The one-dimensional soft-Coulomb model of [He–He–H]⁺

Four electrons on a continuous line repel by w(r) = 1/√(r² + 0.5625), in atomic units. Fixed nuclei of charges 2, 2 and 1 at x = −3, 0 and 3 attract each with v(x) = −2/√((x + 3)² + 0.5625) − 2/√(x² + 0.5625) − 1/√((x − 3)² + 0.5625). E is the lowest triplet. Nuclear repulsion is not included.

Bounds, including those on v, orbital energies and Onsager's cost, are rounded outwards (lower ones down, upper ones up). Gaps and the percentage recovered come from the printed numbers.

Cutting the line at ±11 with Neumann conditions can only lower E, and v ≥ −0.502 outside. With one, two, three or four electrons out there, their repulsion dropped and the rest bounded as below, the energy is at least −7.005 − 0.502 = −7.507, −5.362 − 2 × 0.502 = −6.366, −2.972 − 3 × 0.502 = −4.478 or −4 × 0.502 = −2.008. So a lower bound for |x| < 11 holds on the whole line, up to −7.507.

At the nuclei, v(−3) = −8/3 − 2/√9.5625 − 1/√36.5625 = −3.479, v(0) = −2/√9.5625 − 8/3 − 1/√9.5625 = −3.637 and v(3) = −2/√36.5625 − 2/√9.5625 − 4/3 = −2.311. Inside the cuts, orbitals 1 to 6 have energies of at least −2.972, −2.715, −2.036, −1.747, −1.346, −1.015. Dropping w gives E ≥ −2 × 2.972 − 2.715 − 2.036 = −10.695.

Onsager: w is positive definite, so the four electrons with countercharges 1.3, 1.3 and 0.7 at −3, 0 and 3 have energy ≥ 0, self-terms included. In place of their repulsion, v becomes −0.7/√((x + 3)² + 0.5625) − 0.7/√(x² + 0.5625) − 0.3/√((x − 3)² + 0.5625), at a cost of ½(4 + 1.3² + 1.3² + 0.7²)w(0) + 2.6w(3) + 0.91w(6) ≤ 6.238. The new levels inside the cuts give E ≥ −2 × 0.967 − 0.753 − 0.490 − 6.238 = −9.415, recovering 47% of w's effect (about 2.70).

A preliminary trial state gives E ≤ −7.98. Bazley's inequality w ≥ P[P(w + c)⁻¹P]⁻¹P − c holds for any projection P and shift c > 0. If P keeps the orbital products with energy under the cutoff −7.98 + 6c, all others stay at or above −7.98, and a finite matrix gives the bound. Projected singly, the pairs in the orbitals (1,1,2,3), even or odd under exchange, would trade means for harmonic means:
pair | number | ⟨w⟩ | 1/⟨1/(w + 0.1)⟩ − 0.1
(1,1) even | 1 | 0.793 | 0.643
(1,2) odd | 1.5 | 0.588 − 0.195 ≈ 0.393 | 0.357
(1,2) even | 0.5 | 0.588 + 0.195 ≈ 0.783 | 0.618
(1,3) odd | 1.5 | 0.533 − 0.082 ≈ 0.451 | 0.385
(1,3) even | 0.5 | 0.533 + 0.082 ≈ 0.615 | 0.441
(2,3) odd | 1 | 0.431 − 0.062 ≈ 0.369 | 0.287
First order is about −10.695 + 0.793 + 1.5 × 0.393 + 0.5 × 0.783 + 1.5 × 0.451 + 0.5 × 0.615 + 0.369 ≈ −7.568. The cutoff −7.38 keeps 197 triplets and gives −8.018. The best trial state's main configurations in the first eight orbitals have these uncertified weights.
orbitals | energy | in that matrix's lowest state | in the best trial state
(1,1,2,3) | −2 × 2.972 − 2.715 − 2.036 = −10.695 | 0.4767 | 0.4744
(1,1,2,4) | −2 × 2.972 − 2.715 − 1.747 = −10.406 | 0.2693 | 0.2685
(1,2,2,3) | −2.972 − 2 × 2.715 − 2.036 = −10.438 | 0.0751 | 0.0719
(1,1,2,5) | −2 × 2.972 − 2.715 − 1.346 = −10.005 | 0.0666 | 0.0680
(1,2,2,4) | −2.972 − 2 × 2.715 − 1.747 = −10.149 | 0.0439 | 0.0431
(1,1,3,4) | −2 × 2.972 − 2.036 − 1.747 = −9.727 | 0.0217 | 0.0223
(1,1,2,6) | −2 × 2.972 − 2.715 − 1.015 = −9.674 | 0.0098 | 0.0099
all others | – | 0.0369 | 0.0419

Rayleigh–Ritz with walls at ±11 gives upper bounds, and gaps are relative to w's effect, 2.70.
c | cutoff | Neumann states | lower | upper | gap | time
0.1 | −7.38 | 197 | −8.018 | −7.992 | 0.96% | 0.17 s
0.3 | −6.18 | 614 | −8.0055 | −7.9956 | 0.37% | 0.53 s
0.5 | −4.98 | 1539 | −8.0014 | −7.9967 | 0.17% | 2.7 s
At the fixed cutoff −6.18, c = 0.015 gives −8.0105, c = 0.15 gives −8.0075, c = 0.3 gives −8.0055 and c = 0.33 gives only the omitted states' −6.18 − 6 × 0.33 = −8.16. Altogether −8.0014 ≤ E ≤ −7.9967.

Moving the three nuclei gives:
spacings | nuclear repulsion | that plus E
2, 2 | 6w(2) + 2w(4) = 3.3004 | [−5.682, −5.668]
2.5, 2.5 | 6w(2.5) + 2w(5) = 2.6944 | [−5.739, −5.727]
3, 3 | 6w(3) + 2w(6) = 2.27104 | [−5.7304, −5.7256]
3.5, 3.5 | 6w(3.5) + 2w(7) = 1.9603 | [−5.718, −5.702]
4.5, 4.5 | 6w(4.5) + 2w(9) = 1.5366 | [−5.677, −5.660]
So along this path the total has a local minimum between (2, 2) and (3.5, 3.5).